When does the finite-range well r³ first bind in the s wave? Pointwise and averaged bounds

Take H = −∇² − g v(r) (ħ = 1, mass ½) in the continuum in three dimensions, with v(r) = r³ for r < 1 and v = 0 beyond. Bound states with ℓ = 0 appear at g = g₁, g₂, …. Write the radial function at zero energy as f, and bound g₁ by iterating from f₀ = 1 − r/2. Compare the start 1 − r²/3, and the case of ℓ = 1.

Bounds are rounded outwards (lower ones down, upper ones up), and Temple's parameter ρ is rounded down. Errors and gaps come from the printed numbers.

Let h = Gf be the bounded solution of −h″ − 2h′/r = v f on r ≤ 1 with h′(1) = −h(1), which joins on to the radial function 1/r outside. G has a positive kernel and eigenvalues 1/gⱼ, so g₁ lies between the extremes of f/Gf for any positive f (Collatz–Wielandt). Put fₙ₊₁ = Gfₙ.

v f₀ = r³ − r⁴/2
f₁ = 7/60 − r⁵/30 + r⁶/84
f₀/f₁ has its minimum (1/2)/(2/21) = 21/4 = 5.25 at r = 1, and has its maximum 1/(7/60) = 60/7 ≈ 8.5714 at r = 0. Indeed f₀ − (21/4)f₁ = (1 − r)²(31 + 22r + 13r² + 4r³ − 5r⁴)/80 ≥ 0.
v f₁ = 7r³/60 − r⁸/30 + r⁹/84
f₂ = 487/23100 − 7r⁵/1800 + r¹⁰/3300 − r¹¹/11088
f₁/f₂ has its minimum (2/21)/(193/11088) = 1056/193 ≈ 5.4715 at r = 1, and has its maximum (7/60)/(487/23100) = 2695/487 ≈ 5.5339 at r = 0. Indeed f₁ − (1056/193)f₂ = (1 − r)²(533 + 1066r + 1599r² + 2132r³ + 2665r⁴ − 1688r⁵ − 1216r⁶ − 744r⁷ − 272r⁸ + 200r⁹)/405300 ≥ 0.

G is symmetric, so aᵢ₊ⱼ = ∫₀¹ r² v fᵢ fⱼ dr depends only on i + j, and each aₖ/aₖ₊₁ is a Rayleigh quotient above g₁.
a₀ = 1/6 − 1/7 + 1/32 = 37/672 ≈ 0.05505952
a₁ = 7/360 − 1/120 − 1/330 + 1/420 − 1/2184 = 103/10296 ≈ 0.01000389, a₀/a₁ = 15873/2884 ≈ 5.503814
a₂ = 487/138600 − 487/323400 − 7/19800 + 7/43200 + 1/52800 − 67/4712400 + 1/399168 = 86621/47500992 ≈ 0.001823562, a₁/a₂ = 6177528/1126073 ≈ 5.485904
a₃ = 887867/2670611328 ≈ 0.0003324583, a₂/a₃ = 43830226/7990803 ≈ 5.485084
a₄ ≈ 0.00006061179, a₃/a₄ ≈ 5.485044

Temple's inequality needs a number ρ ≤ g₂. Here Tr G = ∫₀¹ r v dr = 1/5 = 0.2, so g₁ ≤ a₁/a₂ ≤ 5.486 gives g₂ ≥ 1/(1/5 − 1/5.486) ≥ 56.4. With ρ = 56.4, g₁ ≥ (ρaₖ₊₁ − aₖ)/(ρaₖ₊₂ − aₖ₊₁) if the numerator is positive, and k = 0 gives about 0.509160/0.0928450. The row for fₙ gives the extremes of fₙ₋₁/fₙ, and then Temple's lower and Rayleigh's upper bound from the unrounded moments up to a₂ₙ, each pair with its relative gap.

iterate | least ratio | greatest | gap/g₁ | Temple | Rayleigh | gap/g₁
f₁ | 5.25 | 8.58 | 61% | 5.4839 | 5.48591 | 0.037%
f₂ | 5.471 | 5.534 | 1.1% | 5.4850398 | 5.4850442 | 0.000080%

A validated node count gives 5.485042041 < g₁ < 5.485042042, and g₂ ≈ 110.0. Measured from the middle of that interval, the last step divided the least ratio's error by 17 and Rayleigh's by 400.

Starting instead from f₀ = 1 − r²/3:
v f₀ = r³ − r⁵/3
f₁ = 16/105 − r⁵/30 + r⁷/168
f₀/f₁ has its minimum (2/3)/(1/8) = 16/3 ≈ 5.3333 at r = 1, and has its maximum 1/(16/105) = 105/16 = 6.5625 at r = 0. Indeed f₀ − (16/3)f₁ = (1 − r)²(59 + 118r + 72r² + 26r³ − 20r⁴ − 10r⁵)/315 ≥ 0.
v f₁ = 16r³/105 − r⁸/30 + r¹⁰/168
f₂ = 199/7200 − 8r⁵/1575 + r¹⁰/3300 − r¹²/26208
f₁/f₂ has its minimum (1/8)/(235/10296) = 1287/235 ≈ 5.4766 at r = 1, and has its maximum (16/105)/(199/7200) = 7680/1393 ≈ 5.5133 at r = 0. Indeed f₁ − (1287/235)f₂ = (1 − r)²(4003 + 8006r + 12009r² + 16012r³ + 20015r⁴ + 2242r⁵ − 15531r⁶ − 9804r⁷ − 4077r⁸ + 1650r⁹ + 825r¹⁰)/3948000 ≥ 0.
a₀ = 1/6 − 1/12 + 1/90 = 17/180 ≈ 0.09444444
a₁ = 8/315 − 2/315 − 1/330 + 43/32760 − 1/7560 = 332/19305 ≈ 0.01719762, a₀/a₁ = 7293/1328 ≈ 5.491717
a₂ = 46483/14826240 ≈ 0.003135185, a₁/a₂ = 254976/46483 ≈ 5.485360
So a₁/a₂ gives g₁ ≤ 5.48537, an error of 0.0060% instead of 0.016%, and f₁/f₂ lies between 5.4765 and 5.514, a gap of 0.68% instead of 1.1%.

For ℓ = 1, the radial function is r f, −h″ − 4h′/r = v f with h′(1) = −3h(1), and aᵢ₊ⱼ = ∫₀¹ r⁴ v fᵢ fⱼ dr. From f₀ = 1 − 3r/4:
v f₀ = r³ − 3r⁴/4
f₁ = 1/40 − r⁵/40 + r⁶/72
f₀/f₁ has its minimum (1/4)/(1/72) = 18 at r = 1, and has its maximum 1/(1/40) = 40 at r = 0. Indeed f₀ − 18f₁ = (1 − r)²(11 + 7r + 3r² − r³ − 5r⁴)/20 ≥ 0.
v f₁ = r³/40 − r⁸/40 + r⁹/72
f₂ = 149/118800 − r⁵/1600 + r¹⁰/5200 − r¹¹/11088
f₁/f₂ has its minimum (1/72)/(115/157248) = 2184/115 ≈ 18.991 at r = 1, and has its maximum (1/40)/(149/118800) = 2970/149 ≈ 19.933 at r = 0. Indeed f₁ − (2184/115)f₂ = (1 − r)²(2689 + 5378r + 8067r² + 10756r³ + 13445r⁴ − 13764r⁵ − 9348r⁶ − 4932r⁷ − 516r⁸ + 3900r⁹)/2277000 ≥ 0.
a₀ = 1/8 − 1/6 + 9/160 = 7/480 ≈ 0.01458333
a₁ = 1/320 − 1/480 − 1/520 + 47/20160 − 1/1440 = 11/14560 ≈ 0.0007554945, a₀/a₁ = 637/33 ≈ 19.30303
a₂ = 14123/358525440 ≈ 0.00003939190, a₁/a₂ = 270864/14123 ≈ 19.17893
a₃ = 31781/15461409600 ≈ 2.055505×10⁻⁶, a₂/a₃ = 4872435/254248 ≈ 19.16410
a₄ ≈ 1.072685×10⁻⁷, a₃/a₄ ≈ 19.16224
Tr G = 1/15 ≈ 0.066667 and g₁ ≤ a₁/a₂ ≤ 19.18 allow ρ = 68.8. Temple's quotient at f₂ is about 0.00010202682/(5.3245679×10⁻⁶), so the moments give 19.16152 ≤ g₁ ≤ 19.16225, while f₁/f₂ lies between 18.99 and 19.94. These gaps are 0.0038% and 5.0% of the node count's g₁ ≈ 19.162.